Cutting planes from counting electrons and coupling spins: two empty orbitals and three lone pairs of 2-azabutadiene with its C1–C2 bond stretched to 2.90 Å

2-azabutadiene (C₃H₅N, SMILES C=CN=C, with its heavy atoms numbered from the left), with its C1–C2 bond stretched from 1.33 to 2.90 Å. We keep 6 electrons in 5 localized RHF/6-31G orbitals, and freeze the other 24. Filled in the mean field: 1 = sp(N), 2 = sp(C2), 3 = p(C1). Empty: 4 = p(C2), 5 = p′(C1).

H = Σ h_pq E_pq + ½ Σ (pq|rs)(E_pq E_rs − δ_qr E_ps), where E_pq = a_p†a_q + b_p†b_q, and a and b annihilate up and down electrons. Our bounds are for this finite model, defined by these rounded integrals, with h_pq = h_qp, (pq|rs) = (qp|rs) = (rs|pq) and all others zero. Repulsion integrals under 3 were replaced by their mean field. All energies are in millihartree.
h11 = −2088, h22 = −2068, h33 = −1513, h44 = −1837, h55 = −1636, h12 = 38, h13 = 11, h14 = 8, h15 = −4, h23 = 10, h24 = 12, h25 = 39, h34 = −25, h35 = 23, h45 = −4
(11|11) = 698, (11|22) = 281, (11|33) = 132, (11|44) = 373, (11|55) = 152, (22|22) = 608, (22|33) = 221, (22|44) = 502, (22|55) = 278, (33|33) = 540, (33|44) = 175, (33|55) = 508, (44|44) = 571, (44|55) = 215, (55|55) = 613
(12|12) = 6, (14|14) = 57, (24|24) = 62, (25|25) = 34, (34|34) = 3, (35|35) = 32, (45|45) = 3
(11|12) = −8, (11|13) = 3, (11|14) = 115, (11|15) = −19, (11|24) = −6, (11|25) = −31, (11|34) = 12, (11|35) = −3, (11|45) = −3, (22|12) = −5, (22|13) = −4, (22|14) = −58, (22|25) = −79, (22|34) = 16, (22|35) = −6, (33|12) = 3, (33|14) = −11, (33|15) = 11, (33|25) = 54, (33|34) = −26, (33|35) = −4, (44|12) = −6, (44|13) = −4, (44|14) = −48, (44|15) = −4, (44|24) = −5, (44|25) = −72, (44|34) = 21, (44|35) = −4, (55|12) = 3, (55|14) = −16, (55|15) = 14, (55|25) = 63, (55|34) = −21, (55|35) = −5
(12|24) = −15, (12|45) = 3, (14|15) = −5, (14|25) = 11, (15|24) = 3, (15|25) = 3, (23|24) = 5, (23|35) = 7, (24|45) = −14, (25|34) = −8

How far can a lower bound on the energy E of the lowest singlet be raised by linear inequalities that can be derived by hand, with no new matrix conditions? The variational 2-RDM (two-electron reduced density matrix) lower bound, or bootstrap, is a semidefinite program. Its unknowns are the one- and two-body moments (expectation values), and it minimizes ⟨H⟩ under conditions that the true state meets. The moments that it finds, the minimizer, need not be those of any state. They can be taken real, and averaged over spin rotations. We start with the sum rules ⟨N⟩ = 6, ⟨E_pq N⟩ = 6⟨E_pq⟩ and ⟨S²⟩ = 0, and with ⟨O†O⟩ ≥ 0 for every O that removes two electrons (the P condition), adds two (Q) or moves one (G). At each step we try several further conditions, and keep the cheapest that gains at least three quarters as much as the best.

For orbital 1, say, α1 = a1†a1, β1 = b1†b1, α1′ = 1 − α1, n1 = E11, m1 = 2 − n1, S1 is its spin, and z1, s1 and d1 project on zero, single and double occupation. A configuration lists the number of electrons in each orbital. The upper bound comes from a truncated configuration-interaction (CI) trial state, here CI in the configurations 21111, 22200, 22110, 22002, 22101, 21201, 12111, 20112, 20220, 20022, 02220 and 22011, at −7006.853. Its main configurations, with their weights rounded down, are 21111 51.2%, 22200 25.8%, 22110 18.0%, 22002 2.5%, 21201 0.65%, 12111 0.47%. We build several such states with the help of full CI, which is affordable here, and pick one with a small error. Full CI also guides the search, by showing how much is left to gain. Numbers are computed in floating point unless they are called proved. Proved bounds are rounded outwards. Unproved energies and gains can be off by 1 in their last digit, as we round them so that they add up. Working uses the printed numbers, an expectation value given without working uses the unrounded moments, and a 0 may be a small number rounded.

Step 1. P, Q and G give −7018.844, which leaves a gap of 11.991. We show a few of the moments, rounded, in units of 10⁻⁴. We mostly pick ones that differ a lot from the trial state's, or that a test below depends on.
moment | meaning | trial state | minimizer
m2 | holes in sp(C2) | 5340 | 4565
z2 | sp(C2) empty | 77 | 278
m2n5 | holes in sp(C2) times electrons in p′(C1) | 5389 | 5758
S2·S3 | spin correlation of sp(C2) and p(C1) | −2317 | −1549
S4·S5 | spin correlation of p(C2) and p′(C1) | −2340 | −1637
E32² | a pair from sp(C2) to p(C1) | 0 | 355
E52² | a pair from sp(C2) to p′(C1) | −538 | −1878
Against the trial state, the minimizer changes the terms of H that move no electrons by −8.63. Among the others, it saves most on moving a pair from sp(C2) to p′(C1) (−4.55), then an electron from p(C1) to p(C2) (−3.23), then a pair from sp(C2) to p(C2) (−2.68).
With K = n4 + n5 electrons excited, ⟨K(K − 1)⟩/⟨K⟩ would be 1 for double excitations alone. It is 0.87 in the trial state and 1.08 in the minimizer, whose excitations come in larger bunches.

To find the numbered tests, we scan thousands of simple inequalities at the minimizer, and pick a few that it breaks, favouring short ones with a large estimated gain. For contrast, we sometimes add one that it meets.

(1) Let F be the part of H on sp(C2) and p(C1), with the mean field of electrons outside (2 in orbital 1), which makes h22 = −1512, h33 = −1249 and h23 = 10.
Diagonalizing it for each number of electrons and spin that can occur there, and rounding down to eighths, shows that F is at least: (0, 0) 0, (1, ½) −1512.5, (2, 0) −2542, (2, 1) −2540, (3, ½) −3223.625, (4, 0) −3490.
With X = n2 + n3 − 3 and T = S2 + S3, it follows that F ≥ L = −3208 − 474 X + 191 X² − 22 T². This is a subsystem constraint.
As plain numbers, the minimizer has ⟨F⟩ = −2920.28, ⟨X⟩ = −0.1878, ⟨X²⟩ = 1.0814 and ⟨T²⟩ = 0.4758, so ⟨F − L⟩ = −2920.28 + 3208 + 474(−0.1878) − 191(1.0814) + 22(0.4758) ≈ 2.62, so it holds. The trial state gives 15.58.

(2) X = n5 − m2, the electrons in sp(C2) and p′(C1) less 2, takes integer values, so X² ≥ X.
⟨X⟩ = ⟨n5 − m2⟩ = 5550 − 4565 = 985
⟨X²⟩ = ⟨m2 + n5 + 2 z2 + 2 d5 − 2 m2n5⟩ = 4565 + 5550 + 2(278) + 2(549) − 2(5758) = 253
⟨½X(X − 1)⟩ = ½(253) − ½(985) = −366, which is impossible. The trial state gives 334. Mixing in 366/700 ≈ 52% of the trial state would repair it, so alone it can close at most that much of the gap.

(3) W = 3 S2·S5 − 5 S2·S4 vanishes unless sp(C2) has an unpaired electron. If only orbital 5 has one too, W ≥ −9/4, and if only 4 has, W ≥ −5/4. If both have, W is −½ in the quartet and −3 or 4 in the doublets. So W ≥ −3 s2.
⟨3 s2 + 3 S2·S5 − 5 S2·S4⟩ = 3(4008) + 3(−2457) − 5(1007) = −382, which is impossible. The trial state gives 715. So alone it can close at most 382/1097 ≈ 35% of the gap.

(4) An orbital that is empty or doubly occupied acts as a spin ½ (Anderson's pseudospin), which adding a pair flips. W = ¼[(n2 − 1)(n3 − 1) + (E23² + E32²)] is a product of the pseudospins of sp(C2) and p(C1). It is ¼ or −¾ if neither is singly occupied, and otherwise 0. So W ≤ ¼(1 − s3).
⟨¼(1 − s3) − W⟩ = ⟨¼ m2 + ½ z3 − ¼ m2m3 − ½ E32²⟩ = ¼(4565) + ½(423) − ¼(5644) − ½(355) ≈ −236, which is impossible. The trial state gives 159. So alone it can close at most 236/395 ≈ 60% of the gap.

A condition's cost is its number of Lagrange multipliers: one for an equation or inequality, and r(r + 1)/2 for each spin block with r rows, which makes 1000 for P, Q and G. Its gain is the rise in the bound when we add it and solve again.
condition | cost | gain
(2) alone | 1 | 0.679
(3) alone | 1 | 0.153
(4) alone | 1 | 0.856
(2), (3) and (4) | 3 | 1.413
(2) for every choice of orbitals | 10 | 0.904
(4) for every choice of orbitals | 20 | 0.866
(3) for every choice of orbitals | 60 | 0.153
We keep (2), (3) and (4), and the gap falls to 10.578.

Step 2.
moment | meaning | trial state | minimizer
d4 | p(C2) doubly occupied | 42 | 88
m2 | holes in sp(C2) | 5340 | 4319
S2·S3 | spin correlation of sp(C2) and p(C1) | −2317 | −1563
S3·S5 | spin correlation of p(C1) and p′(C1) | 1252 | 715
E52² | a pair from sp(C2) to p′(C1) | −538 | −1481
⟨K(K − 1)⟩/⟨K⟩ is 1.04, against 0.87 in the trial state.

(5) X = α4 + β4 − α2′ takes integer values, so X(X − 1) ≥ 0.
⟨½X(X − 1)⟩ = ⟨α2′ − α2′α4 − α2′β4 + α4β4⟩ = 2160 − 867 − 1503 + 88 = −122, which is impossible. The trial state gives 37. So alone it can close at most 122/159 ≈ 77% of the gap.

(6) X = n4 − m2, the electrons in sp(C2) and p(C2) less 2, takes integer values, so X² ≥ X.
⟨X⟩ = ⟨n4 − m2⟩ = 6094 − 4319 = 1775
⟨X²⟩ = ⟨m2 + n4 + 2 z2 + 2 d4 − 2 m2n4⟩ = 4319 + 6094 + 2(217) + 2(88) − 2(4739) = 1545
⟨½X(X − 1)⟩ = ½(1545) − ½(1775) = −115, which is impossible. The trial state gives 110. So alone it can close at most 115/225 ≈ 51% of the gap.

condition | cost | gain
(5) alone | 1 | 0.715
(6) alone | 1 | 0.242
(5) and (6) | 2 | 0.715
(6) for every choice of orbitals | 10 | 0.242
(5) for every choice of orbitals | 20 | 0.715
We keep (5) alone, and the gap falls to 9.863.

Step 3.
moment | meaning | trial state | minimizer
m3n5 | holes in p(C1) times electrons in p′(C1) | 6350 | 6862
S2·S3 | spin correlation of sp(C2) and p(C1) | −2317 | −1724
S3·S5 | spin correlation of p(C1) and p′(C1) | 1252 | 853
S4·S5 | spin correlation of p(C2) and p′(C1) | −2340 | −1799
E43 | an electron from p(C1) to p(C2) | 3771 | 3959
⟨K(K − 1)⟩/⟨K⟩ is 1.01, against 0.87 in the trial state.

(7) X = α3′ + β4 − α5 takes integer values, so X(X − 1) ≥ 0.
⟨½X(X − 1)⟩ = ⟨α5 + α3′β4 − α3′α5 − β4α5⟩ = 2885 + 461 − 1431 − 1934 = −19, which is impossible. The trial state gives 33. So alone it can close at most 19/52 ≈ 37% of the gap.

A triangle inequality says that the probabilities of an occupation pattern on three spin orbitals and of its opposite have a nonnegative sum.
condition | cost | gain
(7) alone | 1 | 0.208
(6) alone | 1 | 0.000
(6) for every choice of orbitals | 10 | 0.000
(7) for every choice of orbitals | 30 | 0.208
all triangle inequalities | 240 | 0.208
The last addition has cut the gain of (6) from 0.242 to 0.000. We keep (7) alone, and the gap falls to 9.655.

One more scan finds no promising inequality that differs much from the earlier tests, so we stop.

Erdahl's T1 condition is ⟨O†O + OO†⟩ ≥ 0 for any sum O of products of three annihilators. The three-body terms cancel. T2 is like T1, but for products of a creator followed by two annihilators. T2′ extends T2 by letting each of its two squares add its own single annihilators, on any of the same orbitals, to O.
These three additions cost 5, and close 19% of the gap. Leaving out each addition in turn would lose 1.291, 0.000 and 0.208. So (5) could now be dropped. For comparison, P, Q and G would leave 3.222 with all of T1 at a cost of 875, or 2.387 with all of T2′ at a cost of 10455. On top of all of T2′, our inequalities would add next to nothing.

For the conditions that we kept, the Lagrange multipliers write H as a constant plus terms with nonnegative expectation values (a sum-of-squares certificate, too long to print). Rounding them and the trial state, checking in exact arithmetic and rounding the result outwards proves −7016.508 ≤ E ≤ −7006.852.
Evaluating the certificate in the trial state shows where the remaining gap is, rounded so as to add up: 0.828 in P, 1.960 in Q, 4.670 in G, 1.768 in (2), (3) and (4) and 0.429 in (7). The other condition has under 0.001. Full CI gives −7008.952, so 2.099 of the gap is the trial state's own error.